Bounds on the charge gap of a 10-site piece of the triangular lattice in the Hubbard model

The sites, with one orbital each, lie on a triangular grid:

 1   2   3   4
       5   6   7
         8   9  10

The 17 nearest-neighbour bonds are 1–2–3–4, 5–6–7, 8–9–10, 2–5, 3–5, 3–6, 4–6, 4–7, 5–8, 6–8, 6–9, 7–9 and 7–10. The Hamiltonian is H = −t Σ hᵢⱼ + U Σ nᵢ↑nᵢ↓, where hᵢⱼ = Σσ (c†ᵢσ cⱼσ + h.c.) hops along a bond. Here t = 1 and U = 6, so energies are in units of t.

E(N) is the lowest energy of this finite lattice model with N electrons and any spin. We bound Δ = E(11) + E(9) − 2E(10).

Bounds are rounded outwards (lower ones down, upper ones up). Differences and percentages come from the printed numbers.

The one-electron levels are −3.904, −2.094, −1, −0.833, 0.169, 1, 1.211, 1.385, 2 and 2.066, so 10 free electrons close a shell below a gap of 0.831. Site by site, the frontier orbitals are (0.62, −0.11, −0.30, 0.24, −0.30, 0.22, 0.04, 0.24, 0.04, −0.51) at 0.169 and (0, 0, 0.50, 0, −0.50, 0, −0.50, 0, 0.50, 0) at 1.

energy | N = 9 | N = 10 | N = 11 | second difference
free electrons | −15.493 | −15.324 | −14.324 | 0.831
least interaction energy | 0 | 0 | 6 | 6
best determinant found (upper bounds) | −6.414 | −4.067 | 0.307 | 2.027
Lanczos vector (upper bounds) | −7.983 | −5.147 | −0.962 | 1.349

The Lanczos vectors have spins 1/2, 0 and 1/2. To prove Δ > 0, lower bounds on E(9) and E(11) must add up to more than 2×(−5.147) = −10.294. For each N we minimize ⟨H⟩ over moments for which ⟨A†B⟩ is a positive semidefinite matrix and ⟨A†(Σnᵢ − N)⟩ = 0, averaging over the symmetry (3↔5, 4↔8, 7↔9), and verify the dual solution in interval arithmetic. For N = 9 and 11 every multiplet has a member with total Sᶻ = ½, so that is fixed too. Rung 0 draws A and B from 1, cᵢσ, nᵢ, nᵢ↑nᵢ↓, cᵢ↑cᵢ↓ and the spins Sᵢ, and each later rung adds a family, all together with adjoints, spin-rotated images and i ↔ j.

rung | added | most moments | seconds | E(9) ≥ | E(10) ≥ | E(11) ≥ | Δ ≥ | Δ ≤
0 | – | 363 | 0.4 | −15.461 | −14.601 | −8.222 | −13.389 | 20.257
1 | nᵢ↓cᵢ↑ on the 10 sites | 519 | 0.5 | −9.524 | −7.444 | −3.133 | −2.363 | 5.943
2 | Sᶻᵢcⱼ↑ + S⁻ᵢcⱼ↓ on the 17 bonds | 1608 | 6.4 | −8.687 | −6.051 | −1.879 | −0.272 | 3.157
3 | Sᶻᵢcₖ↑ + S⁻ᵢcₖ↓ on the 17 pairs i, k two bonds apart | 3677 | 49 | −8.432 | −5.765 | −1.689 | 0.173 | 2.585

Rung 3 is the first to prove Δ > 0. By the last, 10 electrons are favoured over both 9 and 11 for every chemical potential between −5.147 + 8.432 = 3.285 and −1.689 + 5.147 = 3.458. The last brackets on the three energies are 0.449, 0.618 and 0.727 wide, which makes that on Δ 2.412 wide, or 179% of the trial states' |Δ|.

Rung 2 gives these bounds when it is told less about the sector.

rung 2 with | E(9) ≥ | E(10) ≥ | E(11) ≥ | Δ ≥ | Δ ≤
no condition on Sᶻ | −8.743 | −6.051 | −1.910 | −0.359 | 3.157
only ⟨Σnᵢ⟩ = N | −8.743 | −6.051 | −1.910 | −0.359 | 3.157

These are some of the last rung's uncertified moments, with the symmetry-averaged trial states' in brackets.

moment | N = 9 | N = 10 | N = 11
⟨n₁⟩ | 0.985 (0.995) | 1.009 (1.017) | 1.062 (1.043)
⟨n₂⟩ | 0.952 (0.975) | 1.013 (1.027) | 1.102 (1.077)
⟨n₃⟩ | 0.875 (0.873) | 1.000 (0.992) | 1.115 (1.127)
⟨n₄⟩ | 0.905 (0.903) | 1.000 (0.990) | 1.110 (1.121)
⟨n₆⟩ | 0.805 (0.774) | 0.964 (1.003) | 1.100 (1.119)
⟨n₇⟩ | 0.873 (0.869) | 1.003 (0.987) | 1.101 (1.098)
⟨n₁₀⟩ | 0.951 (0.966) | 1.008 (1.016) | 1.084 (1.069)
Σ⟨nᵢ↑nᵢ↓⟩ | 0.565 (0.623) | 0.777 (0.782) | 1.441 (1.485)

Around other electron numbers, rung 2 gives:

N | E(N) ≥ | E(N) ≤ | Δ ≥ | trial Δ | Δ ≤
6 | −11.470 | −11.029 | – | – | –
7 | −11.195 | −10.616 | −0.688 | 0.355 | 1.513
8 | −10.450 | −9.848 | −0.186 | 1.097 | 2.301
9 | −8.687 | −7.983 | −0.535 | 0.971 | 2.379
10 | −6.051 | −5.147 | −0.272 | 1.349 | 3.157
11 | −1.879 | −0.962 | −1.005 | 0.633 | 2.467
12 | 3.122 | 3.856 | −0.810 | 0.890 | 2.358
13 | 8.781 | 9.564 | −1.063 | 0.237 | 1.803
14 | 14.943 | 15.509 | – | – | –